Testing second-order perturbation theory for a hindered plane rotor

(a) A plane rotor has H = −d²/dθ² + V with V = −2 cos θ, on 2π-periodic functions and in units of its rotational constant. E₀ is its lowest energy among states odd in θ. Let C be the energy through second order in P = V. First order is too high and the second-order term is negative, which suggests E₀ ≥ C. Prove or refute this.
(b) As in (a), with V = −3 cos θ.

Bounds are rounded outwards (lower ones down, upper ones up), and in the proof C is rounded towards E₀. Gaps and percentages come from the rounded numbers as printed.

(a) Writing ψ = f(θ) sin θ turns H into −∇² + V on f, where ∇²f = f″ + 2f′ cot θ, with weight sin²θ, and V gains the constant 1. With c = cos θ ∈ [−1, 1] and the constant 1 included, V = 1 − 2c.

Without P = −2c the state is φ = 1, at energy 1. Averaging over the normalized measure, ⟨cⁿ⁺²⟩/⟨cⁿ⟩ = (n + 1)/(n + 4) and odd moments vanish, so ⟨c²⟩ = 1/4. Then the first order is ⟨−2c⟩ = 0. The correction gφ solves −∇²g = 2c, and matching powers gives g = 2c/3. The second order is
  ⟨gP⟩ = ⟨−4c²/3⟩ = −1/3
so C = 1 − 1/3 = 2/3 < 0.66667.

For real W(θ), integrating ‖f′ + Wf‖² by parts gives H = A†A + U, with A = d/dθ + W and U = V + div W − W², where div W = W′ + 2W cot θ. As A†A ≥ 0, E₀ ≥ inf U, and a number lies under U if the difference can be written with no negative term. With W = (bc + a) sin θ, U = b²c⁴ + 2abc³ + (a² − b² + 4b)c² + (−2ab + 3a − 2)c − a² − b + 1, and inf U is largest near a = 0.632 and b = −0.0738. For W = (19/30 − 11c/150) sin θ,
  div W = −22c²/75 + 19c/10 + 11/150 and W² = −121c⁴/22500 + 209c³/2250 − 742c²/1875 − 209c/2250 + 361/900
  U = 121c⁴/22500 − 209c³/2250 + 64c²/625 − 8c/1125 + 121/180
  U − 67/100 = (32/5625)(c − 5/8)² + c²(1 − c)(1969/22500 − 121c/22500) + 23c²/2500 ≥ 0
so E₀ ≥ 67/100 = 0.67. That exceeds C, so the claim is true here.

Upper bound. The mean energy of any trial state is at least E₀. Take f = 1 + 2c/3, so that f′ = −(2/3) sin θ. Averaging over the normalized measure, ⟨cⁿ⁺²⟩/⟨cⁿ⟩ = (n + 1)/(n + 4) and odd moments vanish, so ⟨c²⟩ = 1/4. Then
  norm = ⟨4c²/9 + 4c/3 + 1⟩ = 1/9 + 1 = 10/9
  kinetic = ⟨−4c²/9 + 4/9⟩ = −1/9 + 4/9 = 1/3
  potential = ⟨−8c³/9 − 20c²/9 − 2c/3 + 1⟩ = −5/9 + 1 = 4/9
and E₀ ≤ (1/3 + 4/9)/(10/9) = 7/10 = 0.7.

A more flexible state does better. Take f = 1 + 2c/3 + c²/6, so that f′ = (−c/3 − 2/3) sin θ. With ⟨c⁴⟩ = 1/8 as well,
  norm = ⟨c⁴/36 + 2c³/9 + 7c²/9 + 4c/3 + 1⟩ = 1/288 + 7/36 + 1 = 115/96
  kinetic = ⟨−c⁴/9 − 4c³/9 − c²/3 + 4c/9 + 4/9⟩ = −1/72 − 1/12 + 4/9 = 25/72
  potential = ⟨−c⁵/18 − 5c⁴/12 − 4c³/3 − 17c²/9 − 2c/3 + 1⟩ = −5/96 − 17/36 + 1 = 137/288
and E₀ ≤ (25/72 + 137/288)/(115/96) = 79/115 < 0.68696.

So 0.67000 ≤ E₀ ≤ 0.68696, a gap of 0.63% of the height above the bottom of the well (2.69). Numerically (uncertified) E₀ ≈ 0.686720. On the same scale the lower bound misses it by 0.62%, and the upper bounds 0.70000 and 0.68696 by 0.49% and 0.0089%. C ≈ 0.666667 lies below the numerical E₀ by 0.75% of that scale.

(b) With c = cos θ ∈ [−1, 1] and the constant 1 included, V = 1 − 3c.

Without P = −3c the state is φ = 1, at energy 1. Averaging over the normalized measure, ⟨cⁿ⁺²⟩/⟨cⁿ⟩ = (n + 1)/(n + 4) and odd moments vanish, so ⟨c²⟩ = 1/4. Then the first order is ⟨−3c⟩ = 0. The correction gφ solves −∇²g = 3c, and matching powers gives g = c. The second order is
  ⟨gP⟩ = ⟨−3c²⟩ = −3/4
so C = 1 − 3/4 = 1/4 = 0.25.

With W = (bc + a) sin θ, U = b²c⁴ + 2abc³ + (a² − b² + 4b)c² + (−2ab + 3a − 3)c − a² − b + 1, and inf U is largest near a = 0.898 and b = −0.127. For W = (9/10 − c/8) sin θ,
  div W = −c²/2 + 27c/10 + 1/8 and W² = −c⁴/64 + 9c³/40 − 1271c²/1600 − 9c/40 + 81/100
  U = c⁴/64 − 9c³/40 + 471c²/1600 − 3c/40 + 63/200
  U − 581/2000 = (c − 1/5)²[(1 − c)(13/64 − c/64) + 1/320] + (13/800)(c + 1) ≥ 0
so E₀ ≥ 581/2000 = 0.2905. That exceeds C, so the claim is true here.

Upper bound. Take f = 1 + 3c/4, so that f′ = −(3/4) sin θ. Averaging over the normalized measure, ⟨cⁿ⁺²⟩/⟨cⁿ⟩ = (n + 1)/(n + 4) and odd moments vanish, so ⟨c²⟩ = 1/4. Then
  norm = ⟨9c²/16 + 3c/2 + 1⟩ = 9/64 + 1 = 73/64
  kinetic = ⟨−9c²/16 + 9/16⟩ = −9/64 + 9/16 = 27/64
  potential = ⟨−27c³/16 − 63c²/16 − 3c/2 + 1⟩ = −63/64 + 1 = 1/64
and E₀ ≤ (27/64 + 1/64)/(73/64) = 28/73 < 0.3836.

A more flexible state does better. Take f = 1 + 24c/25 + 8c²/25, so that f′ = (−16c/25 − 24/25) sin θ. With ⟨c⁴⟩ = 1/8 as well,
  norm = ⟨64c⁴/625 + 384c³/625 + 976c²/625 + 48c/25 + 1⟩ = 8/625 + 244/625 + 1 = 877/625
  kinetic = ⟨−256c⁴/625 − 768c³/625 − 64c²/125 + 768c/625 + 576/625⟩ = −32/625 − 16/125 + 576/625 = 464/625
  potential = ⟨−192c⁵/625 − 1088c⁴/625 − 2544c³/625 − 2624c²/625 − 27c/25 + 1⟩ = −136/625 − 656/625 + 1 = −167/625
and E₀ ≤ (464/625 − 167/625)/(877/625) = 297/877 < 0.3387.

So 0.2905 ≤ E₀ ≤ 0.3387, a gap of 1.4% of the height above the bottom of the well (3.34). Numerically (uncertified) E₀ ≈ 0.33785. On the same scale the lower bound misses it by 1.4%, and the upper bounds 0.3836 and 0.3387 by 1.4% and 0.025%. C = 0.25 lies below the numerical E₀ by 2.6% of that scale.